A conformal image of the disc, of degree 11 and with twofold symmetry

The region is the image of |z| < 1 under f = z + z³/4 + 3z⁵/20 + z⁷/28 + z⁹/36 + z¹¹/44. Bound the lowest eigenvalue λ of the continuum −∇² with a hard wall.

Bounds are rounded outwards (lower ones down, upper ones up). Gaps and percentages come from the printed bounds.

Here f′ = 1 + 3z²/4 + 3z⁴/4 + z⁶/4 + z⁸/4 + z¹⁰/4. As (1 − z²)f′ = 1 − z²/4 − z⁶/2 − z¹²/4 has a positive real part, f is close-to-convex and so one-to-one (Kaplan). Pulled back to the disc, with z = r exp(iθ), the problem is −∇²ψ = λ|f′|²ψ. The area is π(1 + 3/16 + 9/80 + 1/112 + 1/144 + 1/176) ≤ 1.32156π, so with j = 2.4048255…, Faber–Krahn gives λ ≥ j²/1.32156 ≥ 4.376. The trial state 1 − r² gives λ ≤ 1/(1/6 + 3/320 + 3/1120 + 1/8064 + 1/15840 + 1/27456) ≤ 5.589. The torsion function solves −∇²w₁ = |f′|² term by term:

source | term of w₁ | ∫source×w₁/π
1 | (1 − r²)/4 | 0.141977
9r⁴/16 | (1 − r⁶)/64 | 0.013931
9r⁸/16 | 9(1 − r¹⁰)/1600 | 0.005708
r¹²/16 | (1 − r¹⁴)/3136 | 0.000345
r¹⁶/16 | (1 − r¹⁸)/5184 | 0.000217
r²⁰/16 | (1 − r²²)/7744 | 0.000149
3r²/2 × cos 2θ | (r² − r⁴)/8 × cos 2θ | 0.010721
9r⁶/8 × cos 2θ | 3(r² − r⁸)/160 × cos 2θ | 0.003341
3r¹⁰/8 × cos 2θ | 3(r² − r¹²)/1120 × cos 2θ | 0.000610
r¹⁴/8 × cos 2θ | (r² − r¹⁶)/2016 × cos 2θ | 0.000129
r¹⁸/8 × cos 2θ | (r² − r²⁰)/3168 × cos 2θ | 0.000089
3r⁴/2 × cos 4θ | 3(r⁴ − r⁶)/40 × cos 4θ | 0.002318
3r⁸/8 × cos 4θ | (r⁴ − r¹⁰)/224 × cos 4θ | 0.000316
3r¹²/8 × cos 4θ | (r⁴ − r¹⁴)/480 × cos 4θ | 0.000199
r¹⁶/8 × cos 4θ | (r⁴ − r¹⁸)/2464 × cos 4θ | 0.000046
r⁶/2 × cos 6θ | (r⁶ − r⁸)/56 × cos 6θ | 0.000142
3r¹⁰/8 × cos 6θ | (r⁶ − r¹²)/288 × cos 6θ | 0.000068
3r¹⁴/8 × cos 6θ | 3(r⁶ − r¹⁶)/1760 × cos 6θ | 0.000047
r⁸/2 × cos 8θ | (r⁸ − r¹⁰)/72 × cos 8θ | 0.000058
3r¹²/8 × cos 8θ | (r⁸ − r¹⁴)/352 × cos 8θ | 0.000030
r¹⁰/2 × cos 10θ | (r¹⁰ − r¹²)/88 × cos 10θ | 0.000022

The last column adds up to m₁ ≤ 0.18047. The disc with the same torsional rigidity πm₁ has a lower level (Kohler-Jobin), so λ ≥ j²/√(8m₁) ≥ 4.8130. Iterate −∇²wₙ₊₁ = |f′|²wₙ exactly, with mₙ = ∫|f′|²wₙ/π and m₀ = area/π. Then wₙ has the energy m₂ₙ₋₁/m₂ₙ, an upper bound, and the variance m₂ₙ₋₂/m₂ₙ − (m₂ₙ₋₁/m₂ₙ)². From below, Payne–Rayner's (∫ψ)² ≥ (4π/λ)∫ψ² gives λ²ⁿ⁺¹ ≥ 4/m₂ₙ, and Temple can use λ₂ ≥ 8.75, twice Faber–Krahn's bound (Krahn–Szegő).

n | m₂ₙ₋₁ | m₂ₙ | variance | Payne–Rayner | Temple | upper | Temple's gap/upper | time so far
1 | 0.180461 | 0.0328439 | 10.048 | 4.9568 | 2.408 | 5.495 | 56% | 7 ms
2 | 0.00619082 | 0.00117586 | 0.21 | 5.0855 | 5.204 | 5.265 | 1.2% | 40 ms
3 | 0.000223807 | 4.26261×10⁻⁵ | 0.018 | 5.1326 | 5.2453 | 5.2505 | 0.099% | 0.1 s

The best mixtures of the first two, three and four iterates put λ in [5.219, 5.255], [5.24818, 5.24885] and [5.248801, 5.248804]. Against the last upper bound, Faber–Krahn is 17% too low, and Kohler-Jobin 8.3%.